Handy–Bessis bounds for the potential 5/r³ + r (three dimensions, ℓ = 0)

A particle in three dimensions has H = p² + V(r), with V = 5/r³ + r and ħ = 2m = 1. Its angular momentum is ℓ = 0. Bound the lowest level of this sector, E₀.

Bounds, including derived ones, are rounded outwards (lower ones down, upper ones up). Widths and widening factors come from the printed numbers.

The reduced radial function u obeys −u″ + Uu = Eu, with U = V, and vanishes at the origin faster than any power. The lowest state has no node, so μₜ = ∫rᵗu dr are the moments of a positive measure. For a test function h, (H − E)h = R with
  R = −h″ + (r + 5r⁻³ − E)h.
At E = E₀, ∫Ru dr = 0. Taking h = rᵗ for any integer t gives
  μₜ₊₁ − Eμₜ − t(t − 1)μₜ₋₂ + 5μₜ₋₃ = 0
With μ₀ = 1, in terms of E, μ₁, μ₋₁ and μ₂,
  μ₋₃ = 0.2E − 0.2μ₁
  μ₋₄ = −0.2 + 0.08E − 0.08μ₁ + 0.2Eμ₋₁
  μ₋₂ = 0.2Eμ₁ − 0.2μ₂
  μ₋₅ = −0.24 + 0.096E − 0.096μ₁ + 0.04E²μ₁ − 0.2μ₋₁ + 0.24Eμ₋₁ − 0.04Eμ₂

Their Hankel matrix must be positive, also when weighted by r. Where that fails, some h has R > 0, which the integral above forbids at E₀. At E = 3.2,
  h = r³ − 12r² + 45r − 51 + 28r⁻¹ − 7r⁻² + r⁻³
  h″ = 6r − 24 + 56r⁻³ − 42r⁻⁴ + 12r⁻⁵
  R = r⁴ − 15.2r³ + 83.4r² − 201r + 220.2 − 156.6r⁻¹ + 248.4r⁻² − 314.2r⁻³ + 182r⁻⁴ − 47r⁻⁵ + 5r⁻⁶
R is positive for r > 0, with minimum 0.67 at r ≈ 2.08. As h > 0 too, the local energy E + R/h exceeds E, and E₀ > 3.2 (Barta).
At E = 4.2,
  h = r⁴ − 22r³ + 175r² − 600r + 868 − 614r⁻¹ + 230r⁻² − 40r⁻³ + 3r⁻⁴
  h″ = 12r² − 132r + 350 − 1228r⁻³ + 1380r⁻⁴ − 480r⁻⁵ + 60r⁻⁶
  R = r⁵ − 26.2r⁴ + 267.4r³ − 1347r² + 3525r − 4719.6 + 3683.8r⁻¹ − 4006r⁻² + 5739r⁻³ − 4462.6r⁻⁴ + 1630r⁻⁵ − 260r⁻⁶ + 15r⁻⁷
R is positive for r > 0, with minimum 0.88 at r ≈ 1.42. Here h changes sign at r ≈ 1.02 and 4.82. Kept only where h < 0, so that hR < 0, the test function is a trial state of energy below E, so E₀ < 4.2.
The table has the best bounds found as more moments are used, each with an exactly checked h. Diagonalization guides the search for E. The interval's width is relative to the first excitation energy in this sector, E₁ − E₀ ≈ 1.55.

moments | matrix size | E₀ | width | seconds
r⁻³ to r | 3 | ≥ 2.61 | — | 0.02
r⁻⁴ to r² | 4 | ≥ 2.61 | — | 0.02
r⁻⁵ to r³ | 5 | ≥ 2.88 | — | 0.03
r⁻⁶ to r⁴ | 6 | [3.34, 53.37] | 32 | 0.09
r⁻⁷ to r⁵ | 7 | [3.34, 4.03] | 0.45 | 0.06
r⁻⁸ to r⁶ | 8 | [3.44, 3.91] | 0.30 | 0.05
r⁻⁹ to r⁷ | 9 | [3.56, 3.84] | 0.18 | 0.07
r⁻¹¹ to r⁹ | 11 | [3.602, 3.642] | 0.026 | 0.1
r⁻¹³ to r¹¹ | 13 | [3.610, 3.6221] | 0.0078 | 0.1
r⁻¹⁵ to r¹³ | 15 | [3.6188, 3.6207] | 0.0012 | 0.2
r⁻¹⁷ to r¹⁵ | 17 | [3.61967, 3.62008] | 2.6×10⁻⁴ | 0.3
r⁻²¹ to r¹⁹ | 21 | [3.619732, 3.6197450] | 8.4×10⁻⁶ | 0.6

With moments from r⁻¹¹ to r⁹: leaving out the matrix weighted by r widens the interval to [3.53, 3.642], by a factor of 2.8.

Let E* be the lowest level for ℓ = 1. With test functions h,
  R = −h″ + (r + 2r⁻² + 5r⁻³ − E)h
  μₜ₊₁ − Eμₜ − (t + 1)(t − 2)μₜ₋₂ + 5μₜ₋₃ = 0
  μ₋₃ = 0.2E − 0.2μ₁ − 0.08Eμ₁ + 0.16μ₋₁ + 0.08μ₂
  μ₋₄ = −0.2 + 0.2Eμ₋₁
  μ₋₂ = 0.2Eμ₁ − 0.4μ₋₁ − 0.2μ₂
At E = 3.6,
  h = r³ − 13r² + 55r − 81 + 60r⁻¹ − 20r⁻² + 3r⁻³
  h″ = 6r − 26 + 120r⁻³ − 120r⁻⁴ + 36r⁻⁵
  R = r⁴ − 16.6r³ + 101.8r² − 283r + 356.6 − 191r⁻¹ + 188r⁻² − 415.8r⁻³ + 380r⁻⁴ − 130r⁻⁵ + 15r⁻⁶
R is positive for r > 0, with minimum 0.18 at r ≈ 2.22. Also h > 0, so E* > 3.6.
Moments from r⁻²¹ to r¹⁹ put E* in [3.986643, 3.9866560], and E* − E₀ in [0.366898, 0.366924].